A lower bound on the ²P° energy of Kr³³⁺, starting from three moments of the distance between electrons

In Kr³³⁺, N = 3 electrons move around a fixed nucleus of charge Z = 36. In atomic units their nonrelativistic Hamiltonian is H = Σ h_i + Σ 1/r_ij, with h = −½∇² − Z/r and the second sum over the 3 pairs. We bound E, the lowest energy with total spin S = 1/2, orbital angular momentum L = 1 and odd parity, in the continuum and not just in a basis set. H conserves those and the z components of S and L, so we fix them all. States and levels of H always mean those of this sector. Working is shown rounded, but the final bounds have been verified in interval arithmetic from the exact integrals. Bounds on E are rounded outwards, and the windows between them come from the printed numbers. Some other working uses unrounded values, so its last digits may not match, and a number printed as zero may only be small.

Shells and pairs
The levels of h are −Z²/2n², which is −648 for the K shell (1s) and −162 for the L shell (2s and 2p). Call everything orthogonal to them external, or X. There h ≥ −Z²/18 = −72.00. The lowest occupation of the shells is K²L, with a one-electron energy of −(9/8)Z² = −1458. Its only ²P° term comes from the configuration 1s² 2p.

The mean of any function of r₁₂ in a pair state is a combination of the direct and exchange radial integrals F^k and G^k of its k-th Legendre component. For Z = 1 these are:
integral | r₁₂ | 1/r₁₂ | 1/r₁₂²
F⁰(1s,1s) | 35/16 | 5/8 | 2/3
F⁰(1s,2p) | 2549/486 | 59/243 | 0.08833
G¹(1s,2p) | −896/2187 | 112/2187 | 256/3645

They scale as 1/Z, Z and Z². Here are the pair states at Z = 36, with the mean number of pairs that the ²P° term has in each.
pair | number | integrals | ⟨r₁₂⟩ | ⟨1/r₁₂⟩ | ⟨1/r₁₂²⟩
1s² ¹S | 1 | F⁰ | 0.06076 | 22.50 | 864.0
1s2p ¹P° | 1/2 | F⁰ + (1/3)G¹ | 0.1419 | 9.355 | 144.8
1s2p ³P° | 3/2 | F⁰ − (1/3)G¹ | 0.1495 | 8.126 | 84.13

The upper bound
Summed over the pairs, the repulsion is 22.50 + (1/2)·9.355 + (3/2)·8.126 = 39.37, so the hydrogenic state has the energy −1418.63. With Z − q in place of Z in its orbitals, it has −(9/8)(Z² − q²) + 1.094(Z − q). That is least at q = 0.486, and gives E ≤ −1418.89. Hydrogenic orbitals with the separate charges 35.7 for 1s and 34.4 for 2p give E ≤ −1419.08.

A first lower bound
Bazley's inequality says that 1/r₁₂ ≥ Π(Π r₁₂ Π)⁻¹Π for any projector Π on pair states. For each pair we may choose Π according to where the other electrons are, since that commutes with everything that acts on the pair. Take Π to project on the KK or KL pair states, whichever makes the number of K electrons 2, and Π = 0 if neither does. The resulting Hamiltonian conserves the occupation of the shells. With two K electrons, each pair within the K and L shells keeps a repulsion of 1/⟨r₁₂⟩. All other pairs keep nothing.

In K²L the repulsion kept is 16.46 + (1/2)·7.047 + (3/2)·6.690 = 30.02, which gives an energy of −1427.98. Each other occupation that occurs in the sector has a floor under its energy.
occupation | one-electron energy ≥ | lowest term | repulsion kept | floor
K²X | −1368.00 | 1s² ¹S | 16.46 | −1351.54
KL² | −972.00 | – | 0 | −972.00
KLX | −882.00 | – | 0 | −882.00
KX² | −792.00 | – | 0 | −792.00
L³ | −486.00 | – | 0 | −486.00
L²X | −396.00 | – | 0 | −396.00
LX² | −306.00 | – | 0 | −306.00
The only remaining occupation that symmetry doesn't rule out is X³, with a floor of −216.00.
Every floor is higher, so E ≥ −1427.99.

Spending the spare energy
The other occupations have energy to spare, and we can trade it for more repulsion in the lowest one. Write V = 1/r₁₂, W = Π(Π r₁₂ Π)⁻¹Π and Q = 1 − Π. Bazley's inequality loses Δ = ΠVΠ − W. For any operator Y, expanding (1 − r₁₂Y)†V(1 − r₁₂Y) ≥ 0 gives V ≥ Y + Y† − Y†r₁₂Y. With Y = (1 − τ)W + τVΠ, that is V ≥ ΠVΠ − (1 − τ)²Δ + τ(QVΠ + ΠVQ). The last term takes the pair out of Π, and we remove it by completing a square with any κ > 0:
V ≥ ΠVΠ − (1 − τ)²Δ − τ²σ²/κ − κQ, where σ² = ΠV²Π − (ΠVΠ)².
The best τ is Δκ/(Δκ + σ²), which recovers τΔ. In return, a pair that is outside Π now attracts with strength κ. We use this only where the other electrons' shells are those of K²L less a pair in Π, with its own κ and τ for KK and KL pairs, and keep Bazley's inequality elsewhere.

For example, 1s2p ³P° has Δ = 8.126 − 1/0.1495 = 1.44 and σ² = 84.13 − 8.126² = 18.1. For small κ a class of pairs recovers about κΔ²/σ². Q can be divided as well. Let a pair with both electrons external pay κ′ in place of κ. If σ′² is the share of σ² that comes from such states, then σ²/κ becomes (σ² − σ′²)/κ + σ′²/κ′. Finding σ′² takes further exact integrals, beyond the three moments. Summed over the pairs:
pairs | Δ | σ² | σ′² | Δ²/σ²
KK | 6.04 | 358 | 248 | 0.10
KL | 3.31 | 55.8 | 20.8 | 0.20

Each other occupation pays for every pair whose removal leaves the same shells as removing a pair from K²L. Its spare energy, the height of its floor above −1427.98, has to cover both that payment and the gain in the bound.
occupation | spare energy | payment
K²X | 76.44 | 2κ_KL
KL² | 456.0 | 2κ_KK + κ_KL
KLX | 546.0 | κ_KK + κ_KL
KX² | 636.0 | κ′_KL
L³ | 942.0 | 3κ_KK
L²X | 1032 | 2κ_KK
LX² | 1122 | κ′_KK

The occupation with the least to spare for each payment is K²X. A unit of its spare energy buys at first 0.20/2 = 0.098 from KL pairs, if κ′ = κ. It pays nothing for KK pairs, so only the other occupations limit κ_KK. We optimize the prices in several forms, to two digits, and note which occupation has the least left over.
form | κ_KK | κ_KL | κ′_KK | κ′_KL | least left over | gain
all equal | 35 | 35 | 35 | 35 | K²X | 4.48
only KK pairs | 220 | 0 | 220 | 0 | KL² | 4.76
only KL pairs | 0 | 37 | 0 | 37 | K²X | 2.27
κ′ = κ in each class | 200 | 34 | 200 | 34 | K²X | 6.87
all free | 200 | 34 | 1100 | 620 | K²X | 7.86

The proof
KK pairs: σ²/κ is 109/200 + 248/1100 = 0.773, so take τ = 0.89 ≈ 6.04/(6.04 + 0.773). The loss is 0.11²·6.04 + 0.89²·0.773 = 0.685.
KL pairs: σ²/κ is 35.0/34 + 20.8/620 = 1.06, so take τ = 0.76 ≈ 3.31/(3.31 + 1.06). The loss is 0.24²·3.31 + 0.76²·1.06 = 0.805.
So K²L keeps a repulsion of 39.37 − 1.49 = 37.88, for an energy of −1420.12. After paying, the lowest other floors are −1351.54 − 2·34 = −1419.54 for K²X, −792.00 − 620 = −1412.00 for KX² and −972.00 − 2·200 − 34 = −1406.00 for KL².

Result
−1420.13 ≤ E ≤ −1419.08. The window of 1.05 is 2.7% of the hydrogenic state's repulsion, where Bazley's inequality alone left 8.91. For comparison, the hydrogenic 1s² 2s ²S has a repulsion of 1.023Z, so with q = 0.455 its energy is at most −1421.41. That proves that the lowest ²P° state lies at least 1.28 above the lowest ²S state.